Sums of squares for the gap of a 4-state chain with a matrix-product ground state

On an infinite chain with the states |0⟩, |1⟩, |2⟩, |3⟩, Ω has amplitudes ⋯A(s₁)A(s₂)⋯, where
A(0) = [[1,1], [0,0]]
A(1) = [[1,−1], [1,−1]]
A(2) = [[1,0], [−1,0]]
A(3) = [[0,1], [−1,0]]
In H = Σhᵢ, each h projects 2 adjacent sites on the kernel of their density matrix in Ω. Bound the bulk gap Δ.

All bounds are rounded outwards (lower ones down, upper ones up). The percentage width comes from the printed bounds, as does the percentage after “at least”, which is rounded down.

The entries of A(s₁)A(s₂) give the 2-site states that occur in Ω:
(1,1): |00⟩ + 2|01⟩ − |03⟩ + |10⟩ + 2|12⟩ + |13⟩ + |20⟩ + |21⟩ + |22⟩ + |31⟩ − |32⟩ − |33⟩
(1,2): |00⟩ − 2|01⟩ + |03⟩ + |10⟩ + |13⟩ + |20⟩ − |21⟩ + |23⟩ − |31⟩
(2,1): |10⟩ + 2|12⟩ + |13⟩ − |20⟩ − |21⟩ − |22⟩ − |30⟩ − |31⟩ − |32⟩
(2,2): |10⟩ + |13⟩ − |20⟩ + |21⟩ − |23⟩ − |30⟩ + |31⟩ − |33⟩
They span 4 of 16 dimensions. Products of length 1 span all 2×2 matrices and 2 sites have exactly 4 zero-energy states. So on any longer stretch those differ only by their end indices, and Ω is the infinite chain's only one. The range of h, split into the parts P that it does not mix, is the orthogonal complement, spanned by these orthogonal vectors (squared norms in brackets):
P₁: φ₁ = |02⟩ (1)
P₂: φ₂ = |11⟩ (1)
P₃: φ₃ = |10⟩ − |13⟩ (2); φ₄ = |21⟩ − |31⟩ (2); φ₅ = |00⟩ − |20⟩ + |30⟩ (3); φ₆ = |00⟩ − |03⟩ − |30⟩ + |32⟩ + |33⟩ (5); φ₇ = |00⟩ − |10⟩ − |13⟩ − |22⟩ + |23⟩ − |30⟩ − 2|33⟩ (10); φ₈ = |01⟩ + 2|03⟩ + |12⟩ + 2|32⟩ (10); φ₉ = |00⟩ + 2|20⟩ − 3|22⟩ − 3|23⟩ + |30⟩ (24); φ₁₀ = |00⟩ + |01⟩ + 2|03⟩ − |12⟩ + |21⟩ − |22⟩ + |23⟩ − |30⟩ + |31⟩ − 2|32⟩ + 2|33⟩ (20); φ₁₁ = 2|00⟩ − |01⟩ + 2|03⟩ − 2|10⟩ + |12⟩ − 2|13⟩ − |21⟩ + 4|22⟩ − 4|23⟩ − 2|30⟩ − |31⟩ − 2|32⟩ (60); φ₁₂ = |00⟩ + 6|01⟩ + 2|10⟩ − 6|12⟩ + 2|13⟩ − 4|21⟩ + |22⟩ − |23⟩ − |30⟩ − 4|31⟩ − 2|33⟩ (120)

The transfer map E(X) = ΣA(s)XA(s)ᵀ is [[3,0,0,3], [0,−1,−2,1], [0,−2,−1,1], [3,−1,−1,1]] on X₁₁,X₁₂,X₂₁,X₂₂. From (x − 1)(x³ − x² − 16x − 24) = 0 its top eigenvalue is λ = 5.080, with left eigenvector L = [[1,−0.08580], [−0.08580,0.6933]] and right R = [[1,0.08580], [0.08580,0.6933]]. The next in modulus is 2.17e^(±0.89πi), so the correlation length is 1.18.

Upper bound. Superpose, with phases zˣ = e^(ikx), the states in which site x has B in place of A, where B(0) = 0, B(1) = 3e₁₁ − e₁₂ + e₂₁ + e₂₂, B(2) = 0, B(3) = −2e₁₁ in matrix units eᵢⱼ. A term of H feels only the copies with B under it, and each φ with N ≠ 0 contributes (from unrounded λ, L and R, here and below):
φ | N = ⟨φ|BA + zAB⟩ | tr(N†LNR)/‖φ‖²
φ₂ | (2+2z)e₁₁ + (−2−2z)e₁₂ + (2+2z)e₂₁ + (−2−2z)e₂₂ | 18.524 + 18.524 cos k
φ₃ | (2+2z)e₁₁ + (2+2z)e₂₁ | 6.0866 + 6.0866 cos k
φ₄ | (2+2z)e₁₁ + (−2−2z)e₁₂ | 6.0866 + 6.0866 cos k
φ₅ | −2e₁₁ − 2e₁₂ | 2.4865
φ₆ | 2ze₁₁ + 2ze₂₁ | 1.2173
φ₇ | −2e₁₁ − 2e₂₂ | 0.58636
φ₉ | (−2+6z)e₁₁ − 2e₁₂ − 6ze₂₁ | 3.1081 − 1.1790 cos k
φ₁₀ | 2ze₁₁ + 2ze₂₂ | 0.29318
φ₁₁ | 6e₁₁ − 10e₁₂ + 2ze₂₁ + (−4−2z)e₂₂ | 1.7089 + 0.046179 cos k
φ₁₂ | (−6+6z)e₁₁ + 10e₁₂ + 14ze₂₁ + (4−8z)e₂₂ | 2.2827 − 0.54159 cos k
The sum 42.380 + 29.023 cos k, over λ²tr(LR) = 37.827, is the energy per site: 0.3531 at k = π. Less their component 0.390 along Ω, copies 0,1,2,3 sites apart overlap by 1.73, 0.0305, 0.334, −0.146, and the Fourier sum of all overlaps is the squared norm per site, 2.900. So Δ ≤ 0.122. The single mode Σₓe^(ikx)(Oₓ − ⟨O⟩)Ω with O = |1⟩⟨1| and k = π gives 0.369. Optimizing B on 1, 2, 3, 4 sites (12, 48, 192, 768 parameters, 2 s) gives Δ ≤ 0.1216, 0.1211, 0.1211, 0.1211 at k = π.

Lower bounds. Let εₘ be the least nonzero level of m consecutive terms with open ends. Terms more than 1 apart commute, so their products are ≥ 0, and ‖h‖ ≤ 1. Squaring the block and adding its translates, as Knabe did, then gives Δ ≥ (mεₘ − 1)/(m − 1), which no length below makes positive. More flexibly, a semidefinite program makes Σᵢⱼhᵢhⱼ/(m − |i − j|) − γΣhᵢ/m + Y⊗1 − 1⊗Y ≥ 0 on the block, where Y acts on the excited states of m − 1 terms, within each class of strings that they connect. Over all translates Y cancels and only distant products are missing, so H² ≥ γH and Δ ≥ γ.
m | largest matrix | εₘ ≥ | unknowns in Y | γ | seconds
2 | 63 | 0.3789 | 57 | 0.0279 | 0.05
3 | 255 | 0.2236 | 1771 | 0.1190 | 3

What mattered at m = 3. Each version of that inequality is limited by a worst block state (uncertified), whose products at distance 0, 1, … add up to about the best γ, in units of its energy. With Y = 0 it has 25, 50, 25% of its energy on successive terms, whereas Y forces equal shares.
version | % of its energy in the leading parts of h | products by distance | γ
Y = 0 | P₃: 94, P₁: 6, the rest: <1 | 1.000, −1.165, 0.001 | none
no products beyond distance 1 | P₃: 99, P₁: 1, the rest: <1 | 1.000, −0.887 | 0.1135
full | P₃: 100, the rest: <1 | 1.000, −0.883, 0.002 | 0.1190
The best trial state puts <1, <1, 100% of its energy in P₁, P₂, P₃.

So 0.1190 ≤ Δ ≤ 0.1211, a width of 1.7% of the upper bound. The level ε₃ exceeds Δ by at least 84%. A ring of 7 sites has gap 0.141 (uncertified), but these bounds are for the infinite chain.